Closed-walk bounds for the Γ-matrix Kitaev model on a bond-depleted square lattice, K = (3, 3, 1)

Spins 3/2, each with five anticommuting Hermitian matrices Γ that square to 1, sit on an infinite square lattice with 1/6 of its bonds removed. Its 2D cell has three sites (A1, A2, B), and A1(1,0) is A1 shifted by (1,0) cells. Each cell's five bonds form three symmetry classes:
class 1, K₁ = 3: A1–A1(1,0), A2–A2(1,0) (making chains)
class 2, K₂ = 3: A1–A2(0,1) (making dimers)
class 3, K₃ = 1: A1–B, A2–B (making three-site paths)
A site uses a different Γ for each of its bonds in H = Σ K ΓᵢΓⱼ. Bound the ground-state energy per site, e, without assuming a flux sector.

Bounds are rounded outwards (lower ones down, upper ones up), and any percentage after “over” down. Gaps come from the printed bounds.

Kitaev's mapping turns H into free Majorana fermions with conserved bond signs uᵢⱼ = −uⱼᵢ = ±1. For the best signs, e = −⟨|ε|⟩/2, averaged over the eigenvalues ε of Mᵢⱼ = iKuᵢⱼ. Row sums show |ε| ≤ 10. The moments μₙ = ⟨εⁿ⟩ count closed walks, and odd loops cancel against their reverses. Let w₁, w₂, w₃, w₄, w₅, w₆ be the mean product of iu around these loops, from −1 (π flux) to 1:
w₁: A1–A1(1,0)–A2(1,1)–A2(0,1), one square a cell
w₂: A1–A1(1,0)–A1(2,0)–A2(2,1)–A2(1,1)–A2(0,1), one hexagon a cell
w₃: A1–B–A2–A2(1,0)–B(1,0)–A1(1,0), one hexagon a cell
w₄: A1–A1(1,0)–A1(2,0)–A1(3,0)–A2(3,1)–A2(2,1)–A2(1,1)–A2(0,1), one octagon a cell
w₅: A1–B–A2–A2(1,0)–B(1,0)–A1(1,0)–A2(1,1)–A2(0,1), two octagons a cell
w₆: A1–B–A2–A2(1,0)–A2(2,0)–B(2,0)–A1(2,0)–A1(1,0), one octagon a cell
With ΣK² = 28 at A1 and 2 at B,
  μ₂ = 58/3
  μ₄ = 2654/3 + 216w₁
  μ₆ = 142252/3 + 24624w₁ + 2916w₂ + 36w₃
  μ₈ = 8268998/3 + 2152224w₁ + 478224w₂ + 4512w₃ + 34992w₄ + 864w₅ + 432w₆

Cauchy–Schwarz gives e ≥ −√μ₂/2 ≥ −2.1985. An even polynomial that touches t = |ε| from above at 5/2 and 13/2 uses more:
  1643525 + 386364t² − 7248t⁴ + 64t⁶ − 1516320t = (2t − 5)²(2t − 13)²(389 + 72t + 4t²) ≥ 0.
Averaging gives 1516320⟨|ε|⟩ ≤ 17207623/3 + 10368w₁ + 186624w₂ + 2304w₃, which is at most 17805511/3, at w₁ = 1, w₂ = 1 and w₃ = 1. So e ≥ −17805511/9097920 > −1.9571.

For a trial sector, take u = 1 along each bond as listed, but −1 on A1–A1(1,0), A2–A2(1,0) and A1(0,1)–A2(0,2), repeated by (1,0) and (0,2). Then w₁ = −1, w₂ = 1, w₃ = 1, w₄ = −1, w₅ = −1 and w₆ = 1, and this sector has μ₄ = 2006/3 and μ₆ = 77236/3. Hölder's inequality gives e ≤ −√(μ₂³/μ₄)/2 ≤ −1.6437, and polynomials under |ε| of degree 8, 12 and 60 give −1.7398, −1.7528 and −1.7978. An uncertified band sum is −1.7986.

Any even polynomial above |ε| on [0, 10] bounds e from below once every loop is given its worst flux. A linear program picks one of each degree, and Sturm's theorem checks it. The last two columns describe the uncertified optimum, and like the gap they use the loop relations.
degree | loop types | e ≥ | with loop relations | relative gap to −1.7978 | touches at t | w₁, w₂, w₃, w₄
2 | 0 | −2.1985 | −2.1985 | 22% | 4.4 | –
4 | 1 | −2.1107 | −2.1107 | 17% | 4.0, 10.0 | −1
6 | 3 | −1.9500 | −1.9500 | 8.5% | 2.4, 6.6 | −0.83, 1, 1
8 | 6 | −1.9276 | −1.9273 | 7.2% | 1.9, 6.1, 10.0 | −1, 1, 1, −1
10 | 14 | −1.8998 | −1.8879 | 5.0% | 1.5, 5.6, 7.5 | −0.92, 1, 1, −0.92
12 | 38 | −1.8923 | −1.8676 | 3.9% | 1.2, 5.2, 7.1, 10.0 | −0.90, 1, 1, −0.90
14 | 113 | −1.8788 | −1.8387 | 2.3% | 0.8, 4.4, 6.5, 8.5 | −0.98, 1, 1, −0.98
Two loops of type 3 merge into one of type 6, whose sign is their product. That relation requires 2w₃ − w₆ ≤ 1. Without the relations, the optimum at degree 8 has w₃ = 1 and w₆ = −1, which makes the left side 3.

The best lower bound is the table's entry for degree 14 with loop relations, from a separate polynomial that isn't printed. So −1.8387 ≤ e ≤ −1.7978. At degree 14 with the loop relations, w₁ ≥ −0.36 would force e ≥ −1.7973, so over 68% of those squares have π flux; and w₂ ≤ 0.03 would force e ≥ −1.7976, so over 51% of those hexagons have zero flux. The 0.0409 between the bounds is too wide for this energy argument to fix the sign of w₃. Only w₁, w₂ and w₃ were tested in this way.